The lowest band of a two-dimensional electron in a reversing magnetic field

H = −∂²/∂x² + (−i∂/∂y − A(x))² acts in the continuum plane. The field B = A′ is 1 for x < 0, −2 for 0 < x < 0.5, −0.5 for 0.5 < x < 2 and 1 for x > 2, and A(0) = 0. Enclose E, the bottom of the spectrum.

Bounds are rounded outwards (lower ones down, upper ones up), and the least values of G and the parabolas' minima are rounded down. Gaps come from the printed numbers.

Here A = x, −2x, −½x − 0.75 and x − 3.75 in turn. For ψ = e^(iky)f(x), the potential for f is (A − k)², with lowest level E(k). The commutator of the two velocities gives H ≥ −B ≥ −1. Keeping some kinetic energy, H ≥ −0.9375∂²/∂x² + 0.25B, a potential with steps 0.25, −0.5, −0.125 and 0.25 whose spectrum starts above 0.106.

From above, take f = 45 + 8x − 4x² on −2.5 < x < 4.5, and 0 elsewhere.
x | ∫f² | ∫f′² | ∫Af² | ∫A²f²
−2.5 to 0 | 6625/3 | 2680/3 | −38125/24 | 145625/84
0 to 0.5 | 16339/15 | 56/3 | −33377/60 | 39323/105
0.5 to 2 | 17289/5 | 24 | −75645/16 | 7416837/1120
2 to 4.5 | 6625/3 | 2680/3 | −54625/24 | 493375/168
The best k is ⟨A⟩ ≈ −1.02063, with energy 0.2041 + 1.3016 − 1.0417, so E ≤ 0.464.

At k = −1.1, for any continuous F, expanding ∫(f′ + Ff)² ≥ 0 bounds E(k) by the least of G = F′ − F² + (A + 1.1)².
x | F | G | least
below −1.5 | 0.42 + 0.8x | 1.8336 + 1.528x + 0.36x² | 0.212
−1.5 to −1 | 0.24 + 0.68x | 1.8324 + 1.8736x + 0.5376x² | 0.231
−1 to −0.5 | −0.04 + 0.4x | 1.6084 + 2.232x + 0.84x² | 0.216
−0.5 to 0 | −0.28 − 0.08x | 1.0516 + 2.1552x + 0.9936x² | 0.222
0 to 0.5 | −0.28 + 0.24x | 1.3716 − 4.2656x + 3.9424x² | 0.224
0.5 to 1 | −0.28 + 0.24x | 0.2841 − 0.2156x + 0.1924x² | 0.223
1 to 1.5 | −0.24 + 0.2x | 0.2649 − 0.254x + 0.21x² | 0.220
1.5 to 2 | −0.06 + 0.08x | 0.1989 − 0.3404x + 0.2436x² | 0.236
2 to 2.5 | −0.38 + 0.24x | 7.1181 − 5.1176x + 0.9424x² | 0.214
2.5 to 3 | −0.58 + 0.32x | 7.0061 − 4.9288x + 0.8976x² | 0.239
above 3 | −2.32 + 0.9x | 2.5401 − 1.124x + 0.19x² | 0.878
So E(−1.1) ≥ 0.212, against an uncertified estimate of 0.420.

Outside −4.25 ≤ k ≤ 2.5, |A − k| ≥ 2.5 for 0 ≤ x ≤ 2. Any zero of A − k then has 2.5 magnetic lengths of uniform field on each side. Cut out with Neumann ends, that oscillator starts above 0.98|B|, and the potential is higher everywhere else, so E(k) ≥ 0.98. In between, E(k) − k² is a minimum of functions linear in k, so it's concave and lies above its chords. Fine step potentials bound E(k) at each node:
k | E(k) ≥ | parabola below E back to the last node (rounded) | its minimum
−4.25 | 0.999 | – | –
−3.4 | 0.999 | k² + 7.6500k + 15.4490 | 0.818 at −3.83
−2.5 | 0.998 | k² + 5.8989k + 9.4952 | 0.795 at −2.95
−1.6 | 0.591 | k² + 3.6478k + 3.8674 | 0.540 at −1.82
−1.2 | 0.427 | k² + 2.3900k + 1.8550 | 0.427 at −1.2
−1 | 0.423 | k² + 2.1800k + 1.6030 | 0.414 at −1.09
−0.9 | 0.438 | k² + 2.0500k + 1.4730 | 0.423 at −1
−0.3 | 0.767 | k² + 1.7483k + 1.2015 | 0.437 at −0.87
0.7 | 0.999 | k² − 0.1680k + 0.6266 | 0.619 at 0.08
1.6 | 0.999 | k² − 2.3000k + 2.1190 | 0.796 at 1.15
2.5 | 0.999 | k² − 4.1000k + 4.9990 | 0.796 at 2.05
The weakest stretch, −1.2 to −1, gives E ≥ 0.414.

Finite elements at k = −1.082 give E ≤ 0.419537. Adding nodes where the bound is weakest, with each E(k) bounded to five places:
nodes | weakest k | lower | gap/max abs(B) | seconds
2 | −0.88 | −11 | 5.7 | 0.9
4 | −2.54 | −2.0 | 1.2 | 1
7 | 1.60 | 0.18 | 0.12 | 2
11 | −1.09 | 0.4155 | 0.0020 | 4
14 | −1.08 | 0.419439 | 4.9e-5 | 4
With 14 nodes, the parabolas stay above the unrounded upper bound outside [−1.11, −1], so any minimizing k lies there.

At k = −1.082, ⟨x⟩ ≈ 1.03, ⟨(A − k)²⟩ ≈ 0.253 and E″ ≈ 1.2, and the regions hold 0.2211, 0.1102, 0.4240 and 0.2447 of the state (uncertified). The band dips at least 0.580 below the bulk Landau level 1.